The two lowest ²Pᵉ levels of Si¹¹⁺, by Lehmann's method

Si¹¹⁺ has three electrons around a clamped point nucleus of charge Z = 14. In the continuum, H = Σᵢ(pᵢ²/2 − 14/rᵢ) + Σᵢ<ⱼ 1/rᵢⱼ hartree. The sector ²Pᵉ has spin 1/2, L = 1 and even parity, with multiplets at E₁ ≤ E₂ ≤ …. Enclose E₁ and E₂.

Bounds and ranges are rounded outwards (lower ends down, upper ends up), with c and η rounded up. Gaps and the last table's ranges come from the printed numbers.

For a large nuclear charge Z, first-order perturbation theory gives:
order as Z → ∞ | configuration | energy | at Z = 14
1 | 1s2p² | −(3/4)Z² + 0.6667Z | −137.67
2 | 1s2p3p | −(49/72)Z² + 0.4190Z | −127.52
3 | 1s2p3p | −(49/72)Z² + 0.4618Z | −126.92

Lehmann's method needs a proved count of the ²Pᵉ levels below some ρ. Bazley's inequality 1/r₁₂ ≥ P(P r₁₂ P)⁻¹P gives solvable Hamiltonians below H, where P projects on pairs from a set of hydrogenic and compact Slater-type orbitals. All omitted orbitals of each l are lowered to the first of them (marked ≥) and feel no repulsion, so the lowest state that uses one is infinitely degenerate, and caps every bound.
orbitals | states | cap (core + omitted orbitals) | E₁ ≥ | E₂ ≥ | E₃ ≥
no repulsion | – | – | −147 | −133.389 | −133.389
1s, 2p–3p | 4 | ³P° + ≥4p at −125.926 | −139.369 | −128.482 | −128.247
1s, 2p–3p + 2 compact | 18 | ³P° + ≥4p at −125.658 | −138.717 | −128.070 | −127.752
1s, 2p–3p + 5 compact | 84 | ³P° + ≥4p at −125.575 | −138.359 | −127.898 | −127.500
1s, 2p–3p + 9 compact | 274 | ³P° + ≥4p at −125.559 | −138.278 | −127.828 | −127.399
1s, 2p–3p + 25 compact | 3397 | ³P° + ≥4p at −125.545 | −138.202 | −127.767 | −127.302
1s, 2p–4p, 3d + 25 compact | 4457 | ³P° + ≥5p at −123.340 | −138.201 | −127.765 | −127.299

From above, 450 Gaussians exp(−Σ aᵢⱼ rᵢ·rⱼ) times one component of u × v, with u and v linear in the rᵢ, projected on ²Pᵉ, give E₁ ≤ −138.138240 and E₂ ≤ −127.7497. E₁ and E₂ are at least 10 apart; E₂ and E₃ are at least 0.45 apart. So exactly two levels lie below ρ = −127.299.

If (H − x)(H − ρ)/(H + c) is negative on a j-dimensional trial space, with H + c > 0, at least j levels lie between x and ρ. For normalized Ritz vectors ψᵢ with values Uᵢ, the inverse is needed only on Rᵢ = (H − Uᵢ)ψᵢ, and only from above (Goerisch). Split H into kinetic and potential energy, T + V. In this sector H ≥ −138.201, so a dilation gives 0.78T + V ≥ −138.201/0.78. Hence H + c ≥ 0.22(T + 40) for c = 186 ≥ 0.22 × 40 + 138.201/0.78. Heat kernels then give a matrix η ≥ ⟨Rᵢ,(T + 40)⁻¹Rⱼ⟩. As (ρ + c)/0.22 ≤ 267, level i loses about 267ηᵢᵢ/(ρ − Uᵢ) while that is well below the spacings. Otherwise a higher vector's loss can drag down the levels beneath it. The proved bounds solve the whole 2×2 problem, in ball arithmetic.
10 Gaussians (0.5 s): U = −136.945, −126.354. The last isn't below ρ, so this count gives no lower bound.
30 Gaussians (2.2 s): U = −138.076, −127.224. The last isn't below ρ, so this count gives no lower bound.
80 Gaussians (6.8 s):
  U₁ = −138.132, ‖R₁‖² = 776, loss ≈ 267 × 0.00543/10.8 = 0.13, proved E₁ ≥ −138.267
  U₂ = −127.743, ‖R₂‖² = 886, loss ≈ 267 × 0.00530/0.444 = 3.2, proved E₂ ≥ −130.76
200 Gaussians (31 s):
  U₁ = −138.13808, ‖R₁‖² = 215, loss ≈ 267 × 1.87×10⁻⁴/10.8 = 0.0046, proved E₁ ≥ −138.14269
  U₂ = −127.749, ‖R₂‖² = 230, loss ≈ 267 × 2.39×10⁻⁴/0.450 = 0.14, proved E₂ ≥ −127.891
450 Gaussians (160 s):
  U₁ = −138.138240, ‖R₁‖² = 59.3, loss ≈ 267 × 1.51×10⁻⁵/10.8 = 3.7×10⁻⁴, proved E₁ ≥ −138.138612
  U₂ = −127.7497, ‖R₂‖² = 71.1, loss ≈ 267 × 1.71×10⁻⁵/0.451 = 0.010, proved E₂ ≥ −127.7599

Lower bounds with 450 Gaussians, and gaps relative to binding energies of about 18.7 and 8.34:
method | E₁ | E₂
comparison Hamiltonian | −138.201 (0.34%) | −127.765 (0.18%)
Lehmann without the weight 1/(H + c) | −286 (791%) | −143.7 (191%)
one vector, ρ = the next comparison level | −138.138626 (0.0021%) | −127.7599 (0.12%)
one vector, ρ = the bound just proved for the level above | −138.138625 (0.0021%) | −127.7599 (0.12%)
both vectors together | −138.138612 (0.0020%) | −127.7599 (0.12%)
For E₁, moving ρ from −127.765 to −127.299 by including the higher vector hardly changes the gap.

A core with L = 0 and even parity can't couple with a free electron to Pᵉ. The ²Pᵉ continuum starts at the lowest ³P° level of Si¹²⁺, which a separate calculation puts in [−119.41415, −119.41404]. The best enclosures follow, with each binding energy also written as 72/ν². The last two columns are the trial states', and uncertified.
i | Eᵢ | Eᵢ − E₁ | binding | ν | ⟨Σrᵢ⟩ | repulsion
1 | [−138.138612, −138.138240] | 0 | [18.72409, 18.72458] | [1.960921, 1.960948] | 0.899 | 8.391
2 | [−127.7599, −127.7497] | [10.378, 10.389] | [8.335, 8.346] | [2.9371, 2.9391] | 1.49 | 5.410